Weighted clusters for the spin-1/2 Heisenberg model on the bilayer triangular lattice, J = (1, 0.2)

Spins 1/2 sit on the infinite bilayer triangular lattice. Its 2D cell has two sites (A1, A2), and A1(1,0) is A1 shifted by (1,0) cells. Each cell's seven bonds form two symmetry classes:
class 1, J₁ = 1: A1–A1(1,0), A1–A1(0,1), A1–A1(1,−1), A2–A2(1,0), A2–A2(0,1), A2–A2(1,−1) (in a layer, making separate nets)
class 2, J₂ = 0.2: A1–A2 (rungs, making dimers)
H = Σ J Sᵢ·Sⱼ counts each bond once, with ħ = 1. Bound the ground-state energy per site, e.

Bounds are rounded outwards (lower ones down, upper ones up), and a tiny safety margin can shift even round values. Unless stated otherwise, gaps and percentages come from the printed numbers.

Let c₁, c₂ be the means of ⟨S·S⟩ over each class. Then e = 3c₁ + 0.1 c₂. Adding angular momenta shows 6c₁ + c₂ ≥ −9/4 on a seven-arm star (A1, A2, A1(1,0), A1(−1,0), A1(0,1), A1(0,−1), A1(1,−1), A1(−1,1)) and 3c₁ ≥ −3/4 on a triangle (A1, A1(1,0), A1(0,1)). Multiplying by 0.1 and 0.8 and summing gives e ≥ −0.8250.

Any state bounds e from above. These repeat a unit along the given cell vectors, perhaps with commuting or disjoint gates on top, so that interval arithmetic can evaluate them on the infinite lattice.
optimized unit | repeated by | e ≤
six unentangled spins | (1,1) (1,−2) | −0.4 + 10⁻⁶
six spins with 21 commuting gates exp(−iθSᶻSᶻ), one a bond, in local axes | (1,1) (1,−2) | −0.5203
two 12-site clusters | (3,0) (2,−4) | −0.5007
two 12-site clusters joined by six 4-site gates | (3,0) (2,−4) | −0.5359

For Anderson's cluster bound, spread one cell's total couplings, 6 for c₁ and 0.2 for c₂, over the matching terms in a cluster, to make an operator W. Averaged over its symmetry copies, ⟨W⟩ = 2e in the ground state, so e ≥ λ/2 for its lowest eigenvalue λ. The weights can be tuned, and other terms added with weights that cancel over equivalent places, since neither changes that average. These are six of 44 clusters tried with tuned weights, each the best trade-off of bound and simplicity in its size range, except V, picked as a weaker contrast:
I, a class-1 bond with three of its ten neighbours: A1, A1(1,0), A2, A1(0,1), A1(1,−1)
II, A1 with its seven neighbours: A1, A2, A1(1,0), A1(−1,0), A1(0,1), A1(0,−1), A1(1,−1), A1(−1,1)
III, a class-1 bond with nine of its ten neighbours: A1, A1(1,0), A1(0,1), A1(1,−1), A1(0,−1), A1(−1,1), A1(−1,0), A1(1,1), A1(2,−1), A1(2,0), A2
IV, a class-1 triangle with ten of its twelve neighbours: A1, A1(1,0), A1(0,1), A1(−1,1), A1(1,1), A1(1,−1), A1(2,0), A1(2,−1), A1(0,−1), A1(0,2), A1(−1,0), A1(−1,2), A2(1,0)
V, A1 with six of its seven neighbours and six further sites: A1, A1(1,0), A1(−1,0), A1(0,1), A1(0,−1), A1(1,−1), A1(−1,1), A2(1,0), A2(−1,0), A2(0,1), A2(0,−1), A2(1,−1), A2(−1,1)
VI, a class-1 bond with its ten neighbours and four further sites: A1, A1(1,0), A1(0,1), A1(1,−1), A2, A2(1,0), A1(−1,0), A1(2,0), A1(0,−1), A1(1,1), A1(−1,1), A1(2,−1), A1(0,2), A1(1,−2), A1(−1,2), A1(2,−2)

The table has certified lower bounds on e, with the number of free weights in brackets. The gap is from a row's best bound to the best trial state's energy, relative to that energy's magnitude, 0.5359.
cluster | sites | bonds by class | equal weights | tuned weights | added pair terms | added four-site terms | gap | seconds
I | 5 | 5+1 | −1.0534 | −0.7751 (2) | −0.7638 (3) | −0.7615 (4) | 42% | <0.1
II | 8 | 12+1 | −0.7943 | −0.6472 (1) | none free | none free | 21% | 0.2
III | 11 | 19+1 | −0.7749 | −0.6370 (10) | −0.6283 (25) | not run | 17% | 0.6
IV | 13 | 24+1 | −0.7508 | −0.6324 (12) | −0.6235 (34) | not run | 16% | 4
V | 13 | 18+6 | −0.9889 | −0.6601 (2) | −0.6580 (5) | −0.6431 (75) | 20% | 19
VI | 16 | 30+2 | −0.7722 | −0.6224 (9) | −0.6082 (28) | not run | 13% | 20
On VI, tuned weights close 63% of the gap from −0.7722 and added pair terms 6.0%. The 11 sites of III beat the 13 of V by 0.0148.

Number the sites of VI from 1 to 16. Each row's terms share its weight evenly.
for | terms | equal weight | mean in a ground state of that W | tuned weight
c₁ | 1–2 | 0.2 | −0.135 | 0.57
c₁ | 1–3, 1–4, 2–3, 2–4 | 0.8 | −0.253 | 1.79
c₁ | 1–7, 2–8 | 0.4 | −0.069 | 0.49
c₁ | 1–9, 1–11, 2–10, 2–12 | 0.8 | −0.156 | 1.17
c₁ | 3–10, 3–11, 4–9, 4–12 | 0.8 | −0.197 | 0.82
c₁ | 3–13, 3–15, 4–14, 4–16 | 0.8 | −0.072 | 0.56
c₁ | 5–6 | 0.2 | −0.720 | −0.01
c₁ | 7–9, 7–11, 8–10, 8–12 | 0.8 | −0.402 | 0.31
c₁ | 9–14, 10–13, 11–15, 12–16 | 0.8 | −0.310 | 0.21
c₁ | 13–15, 14–16 | 0.4 | −0.526 | 0.09
c₂ | 1–5, 2–6 | 0.2 | −0.120 | 0.2
Equal weights let c₁ be −0.720 on 5–6 but −0.069 on the equivalent 1–7. Tuning gives these two terms the weights −0.010 and 0.25, and both means become −0.200 in a mixture of the tuned W's lowest states. For total Sᶻ = 0, 1, 2, 3, 4, W's lowest levels are −1.2449, −1.2401, −1.2117, −1.1733, −1.1041, and no other sector goes below the least of them. With these rounded weights, interval Cholesky factorization proves W ≥ −1.2449, so e ≥ −0.6225. The table's −0.6224 comes from a separate certificate, with the weights tuned to seven decimals.

That optimum still tells apart operators that the lattice makes equivalent. Added terms equalize the sets (a), (b) and (c) in turn, each the best of up to four tried, using 13 of the 19 further free weights.
set | added terms | mean just before its turn | weight
(a) | S·S on 1–8, 2–7 | −0.058 | −0.035
(a) | S·S on 1–13, 1–16, 2–14, 2–15 | −0.056 | 0.135
(a) | S·S on 3–9, 3–12, 4–10, 4–11 | −0.063 | 0.16
(a) | S·S on 7–14, 7–15, 8–13, 8–16 | −0.147 | −0.219
(a) | S·S on 9–12, 10–11 | −0.119 | −0.041
(b) | S·S on 3–14, 3–16, 4–13, 4–15 | −0.083 | 0.287
(b) | S·S on 7–10, 7–12, 8–9, 8–11 | −0.158 | −0.155
(b) | S·S on 7–13, 7–16, 8–14, 8–15 | −0.194 | −0.12
(b) | S·S on 9–10, 11–12 | −0.164 | −0.056
(b) | S·S on 9–15, 10–16, 11–14, 12–13 | −0.136 | 0.044
(c) | S·S on 1–10, 1–12, 2–9, 2–11 | 0.179 | −0.056
(c) | S·S on 1–14, 1–15, 2–13, 2–16 | 0.178 | −0.019
(c) | S·S on 3–4 | 0.181 | 0.169
(c) | S·S on 3–7, 3–8, 4–7, 4–8 | 0.170 | −0.328
(c) | S·S on 9–11, 10–12 | 0.203 | 0.119
(c) | S·S on 9–16, 10–15, 11–13, 12–14 | 0.197 | 0.115
The eleven earlier weights are now 0.541, 1.911, 0.418, 1.089, 0.893, 0.763, −0.009, 0.12, 0.163, 0.111, 0.2. With this rounding, W ≥ −1.2180, so e ≥ −0.6090, a gain of 0.0135. With unrounded weights, the three steps bring 40%, 40% and 20% of the gain. The table's −0.6082 comes from a separate certificate, with all 28 free weights tuned to seven decimals.

The best lower bound is the table's entry for VI with added pair terms, whose certificate isn't printed. So −0.6082 ≤ e ≤ −0.5359, which is 0.1359 to 0.2082 below the unentangled state's −0.4. Diagonalizing 18 sites with periods (3,0) (0,3) gives an uncertified −0.6012.
uncertified mean | optimum of cluster VI | best trial state | difference × coefficient in e
c₁ | −0.1951 | −0.1737 | 0.0642
c₂ | −0.2274 | −0.1469 | 0.0081
The last column adds up to 0.0723, which is cluster VI's gap.

Retuning cluster IV, without added terms, at other values of J₂ gives these bounds, beside its uncertified means:
J₂ | e ≥ | c₁ | c₂
−0.4 | −0.6520 | −0.20 | 0.22
−0.2 | −0.6312 | −0.20 | 0.19
0.4 | −0.6594 | −0.20 | −0.31
0.6 | −0.6930 | −0.19 | −0.36
1 | −0.7746 | −0.18 | −0.45
Used as a trial state at another J₂, the original ground state has energy e + (0.5 c₂)(J₂ − 0.2), which can't be below that row's bound. Since e ≤ −0.5359, J₂ = 1 gives c₂ ≥ (−0.7746 + 0.5359)/0.4 ≥ −0.597.